A one-dimensional mixture of two Bose gases and one Fermi gas with contact repulsion

Spinless particles fill an infinite line, with ħ = 1, total density 1 and pair potentials λc δ(x − x′). We bound the ground-state energy per particle, E, at λ = 0.05, 0.2, 1 and 10.

Species | Density | Mass | c with A | c with B | c with C
A (boson) | 0.3 | 1 | 6 | 4 | 0
B (boson) | 0.5 | 1 | 4 | 3 | 1
C (fermion) | 0.2 | 1 | 0 | 1 | –

Bounds on E and e(γ) are rounded outwards (lower ones down, upper ones up). Gaps come from the printed numbers.

A Lieb–Liniger gas of density n, inverse mass μ and coupling g has the energy density μn³e(γ)/2, with γ = g/(μn). Here e rises from γ at weak coupling to π²/3, and is enclosed from its integral equation, at the unrounded γ. The lowest state of any symmetry is bosonic, so this is a lower bound for any set of species that share μ and g. Split H into such pieces, where the μ's of those that hold a species add to at most its 1/mass, and the g's of those that hold a pair to at most its λc. The pieces' energies add to a lower bound. Like fermions never meet, so their coupling counts as ∞.

λ | Piece | n | μ | g | γ | e(γ) ≥ | Energy
0.05 | AB | 0.8 | 0.78 | 0.15 | 0.240 | 0.19409 | 0.03876
0.05 | A | 0.3 | 0.22 | 0.15 | 2.27 | 1.1412 | 0.00339
0.05 | C | 0.2 | 1 | ∞ | ∞ | 3.2898 | 0.01316
So E ≥ 0.0553. Unused coupling: AB 0.05, BC 0.05.
0.2 | AB | 0.8 | 0.9 | 0.6 | 0.833 | 0.5547 | 0.1278
0.2 | A | 0.3 | 0.1 | 0.6 | 20.0 | 2.724 | 0.0037
0.2 | C | 0.2 | 1 | ∞ | ∞ | 3.289 | 0.0132
So E ≥ 0.144. Unused coupling: AB 0.2, BC 0.2.
1 | AB | 0.8 | 1 | 3 | 3.75 | 1.531 | 0.3919
1 | C | 0.2 | 1 | ∞ | ∞ | 3.289 | 0.0132
So E ≥ 0.405. Unused coupling: AA 3, AB 1, BC 1.
10 | AB | 0.8 | 1 | 30 | 37.5 | 2.966 | 0.7593
10 | C | 0.2 | 1 | ∞ | ∞ | 3.289 | 0.0132
So E ≥ 0.772. Unused coupling: AA 30, AB 10, BC 10.

From above, a group of species shares one Lieb–Liniger wavefunction, with μ averaged over its particles and g over its pairs. Groups that overlap are independent, and add the mean field λc n n′ for each two of their species. Separate domains divide the line; n is then the density inside one, and its energy is weighted by its share.

λ | Group | Domain (share) | n | μ | g | γ | e(γ) ≤ | Energy
0.05 | AB | 1 (1) | 0.8 | 1 | 0.19453125 | 0.243 | 0.1961 | 0.05020
0.05 | C | 1 (1) | 0.2 | 1 | ∞ | ∞ | 3.290 | 0.01316
Mean field adds 0.00500, so E ≤ 0.0684.
0.2 | AB | 1 (1) | 0.8 | 1 | 0.778125 | 0.973 | 0.6258 | 0.1602
0.2 | C | 1 (1) | 0.2 | 1 | ∞ | ∞ | 3.290 | 0.0132
Mean field adds 0.0200, so E ≤ 0.194.
1 | A | 1 (0.46) | 15/23 | 1 | 6 | 9.20 | 2.251 | 0.1436
1 | C | 1 (0.46) | 10/23 | 1 | ∞ | ∞ | 3.290 | 0.0622
1 | B | 2 (0.54) | 25/27 | 1 | 3 | 3.24 | 1.414 | 0.3031
So E ≤ 0.509.
10 | A | 1 (0.4) | 0.75 | 1 | 60 | 80.0 | 3.132 | 0.2643
10 | C | 1 (0.4) | 0.5 | 1 | ∞ | ∞ | 3.290 | 0.0823
10 | B | 2 (0.6) | 5/6 | 1 | 30 | 36.0 | 2.954 | 0.5128
So E ≤ 0.860.

Method | λ = 0.05 | λ = 0.2 | λ = 1 | λ = 10
E ≥, pieces of one species (0.02 s per λ) | 0.0365 | 0.080 | 0.169 | 0.249
E ≥, pieces of up to two species (0.04 s) | 0.0553 | 0.144 | 0.405 | 0.772
E ≥, pieces of up to three species (0.04 s) | 0.0553 | 0.144 | 0.405 | 0.772
E ≤, all independent | 0.0716 | 0.221 | 0.870 | 7.250
E ≤, one group | 1.6450 | 1.645 | 1.645 | 1.645
E ≤, all apart | 0.1616 | 0.378 | 0.886 | 1.512
E ≤, best grouping | 0.0684 | 0.194 | 0.509 | 0.860
best gap/upper bound | 19% | 26% | 20% | 10%